Local-energy lower bounds in the ³S sector of charges −1, −1, +2 with masses 1, 1, 8

Particles 1, 2 and 3 have charges −1, −1, +2 and masses 1, 1, 8, and move in continuous space. The first two are identical, with spin ½. With ħ = 1,
H = p₁²/2 + p₂²/2 + p₃²/16 − 2/r₁ − 2/r₂ + 1/r₁₂,
where r₁ and r₂ are measured from particle 3 and p₃ = −p₁ − p₂.
The ³S sector has L = 0, even parity and antisymmetry in the positions of 1 and 2. Its continuum starts at E∞ = −16/9, the 1s energy of the pair (1, 3), whose reduced mass is 8/9. Bound the bottom E₁ of its spectrum from below without knowing any higher level, with gaps relative to the binding energy B = E∞ − E₁.

Bounds and the final range are rounded outwards (lower ends down, upper ends up). Gaps come from the printed numbers.

Barta's inequality. Exchange symmetry forces a node on r₁ = r₂. Take φ = N exp(−S) with N = (r₂² − r₁²), which needn't be normalizable. Writing ψ = φf gives ⟨H⟩ = ∫ |φ|² Σᵢ|∇ᵢf|²/(2mᵢ) + ⟨Hφ/φ⟩, so E₁ is at least the infimum of the local energy Hφ/φ = V + Σᵢ(ΔᵢS − |∇ᵢS|² + 2∇ᵢS·∇ᵢN/N)/(2mᵢ), as the kinetic energy annihilates N. The poles of the potential V cancel if S's slope in each distance is exactly that pair's reduced mass times its attraction, divided by 1 plus the order of N's zero where that pair meets, here (8/9) × 2 and −0.5 × 1/2. That gives S₀ = (16/9)r₁ + (16/9)r₂ − 0.25r₁₂ and, with θᵢ the angle at particle i,
Hφ/φ = −521/144 + (4/9) cos θ₁ + (4/9) cos θ₂ − (32/81) cos θ₃ + (4 + (4/9) cos θ₃)/(r₁ + r₂),
whose last term is positive and vanishes far out. The rest is least on a straight line, since a stationary triangle would need all three cosines' coefficients to share a strict sign. With particle 1, 2 or 3 in the middle it is −5201/1296, −5201/1296 or −3025/1296, so E₁ ≥ −5201/1296. Dropping the repulsion and p₃² gives −2.5, which is better. From above, 142 Hylleraas terms give E₁ ≤ −1.933430, which sets the scale B ≈ 0.1557.

Cubic corrections. Take S = S₀ + P/(ℓ² + r₁² + r₂²) with ℓ = 7, where the cubic P leaves those slopes unchanged wherever two particles meet. Hφ/φ is concave in P, so the best P solves a convex problem. Its terms were dropped one at a time, always the one least missed on a sample of triangles. The table admits them in the reverse order, and gives the best bound so far:
term added | E₁ ≥ | gap/B
(r₁³ + r₂³) | −3.27 | 8.6
(r₁ + r₂)(r₁r₂ − r₁₂²) | −2.669 | 4.7
r₁₂³ | −2.527 | 3.8
r₁₂² | −2.255 | 2.1
[r₁r₂(r₁ + r₂ − r₁₂) + r₁₂(r₁² + r₂²)/2] | −2.255 | 2.1
(r₁² + r₂²) | −2.254 | 2.1
With all the terms, ℓ = 0.6 gives −2.517, ℓ = 1 gives −2.477, ℓ = 3 gives −2.319 and ℓ = 20 gives −2.372.

Certificates. Clearing denominators turns Hφ/φ − E into a polynomial of degree 12, and its Bernstein coefficients are checked to be nonnegative on boxes of size and shape that cover all triangles, however large. With P's coefficients rounded, which can cost a little,
P = −1.1(r₁³ + r₂³) proves E₁ ≥ −3.27;
P = −0.95(r₁³ + r₂³) − 0.15(r₁ + r₂)(r₁r₂ − r₁₂²) proves E₁ ≥ −2.674;
P = 1.37r₁₂² − 1.4(r₁³ + r₂³) − 0.252r₁₂³ − 0.418(r₁ + r₂)(r₁r₂ − r₁₂²) proves E₁ ≥ −2.255. On a few triangles, the local energy of S₀ compares as follows with that for the last P, whose three parts use the unrounded slopes:
r₁, r₂, r₁₂ | Hφ/φ for S₀ | S's three slopes | V | terms linear in S | quadratic term | Hφ/φ
2, 4, 4 | −2.53 | 1.50, 0.906, 0.0243 | −1.250 | 1.025 | −1.799 | −2.024
2, 4, 6 | −1.74 | 1.59, 0.961, 0.0300 | −1.33 | 0.98 | −1.83 | −2.18
2, 10, 8 | −3.64 | 1.67, 0.140, 0.102 | −1.08 | 0.93 | −1.47 | −1.62
2, 10, 12 | −2.04 | 1.85, 0.184, 0.0402 | −1.12 | 0.96 | −1.99 | −2.15
4, 6, 8 | −2.44 | 1.24, 0.594, 0.150 | −0.70833 | 0.14099 | −1.26643 | −1.83377
6, 8, 10 | −2.71 | 1.04, 0.482, 0.212 | −0.48333 | −0.01385 | −1.00237 | −1.49955

What holds the cubic bound down at ℓ = 7. The dual optimum (uncertified) is a distribution over the triangles where Hφ/φ is least, here with r₁ ≤ r₂. Each row merges nearby triangles and shows the heaviest:
weight | r₁, r₂, r₁₂
41% | infinitely large, as ≈ 0 : 1.00 : 1.00 (flat)
40% | 7.2, 25.9, 33.1 (flat)
19% | 0.43, 3.18, 2.75 (flat)
< 1% | all others

Higher degrees. Take S = S₀ + P/(ℓ² + r₁² + r₂²)ⁿ, with P of degree 2n + 1 and ℓ from a coarse scan:
n | coefficients | ℓ | E₁ ≥ | gap/B | seconds
1 | 6 | 7 | −2.254 | 2.1 | 0.4
2 | 23 | 7 | −1.9542 | 0.13 | 2
3 | 55 | 4 | −1.93881 | 0.035 | 10
4 | 106 | 4 | −1.934126 | 0.0045 | 30
So −1.934126 ≤ E₁ ≤ −1.933430. The binding energy lies between 0.155652 and 0.156349.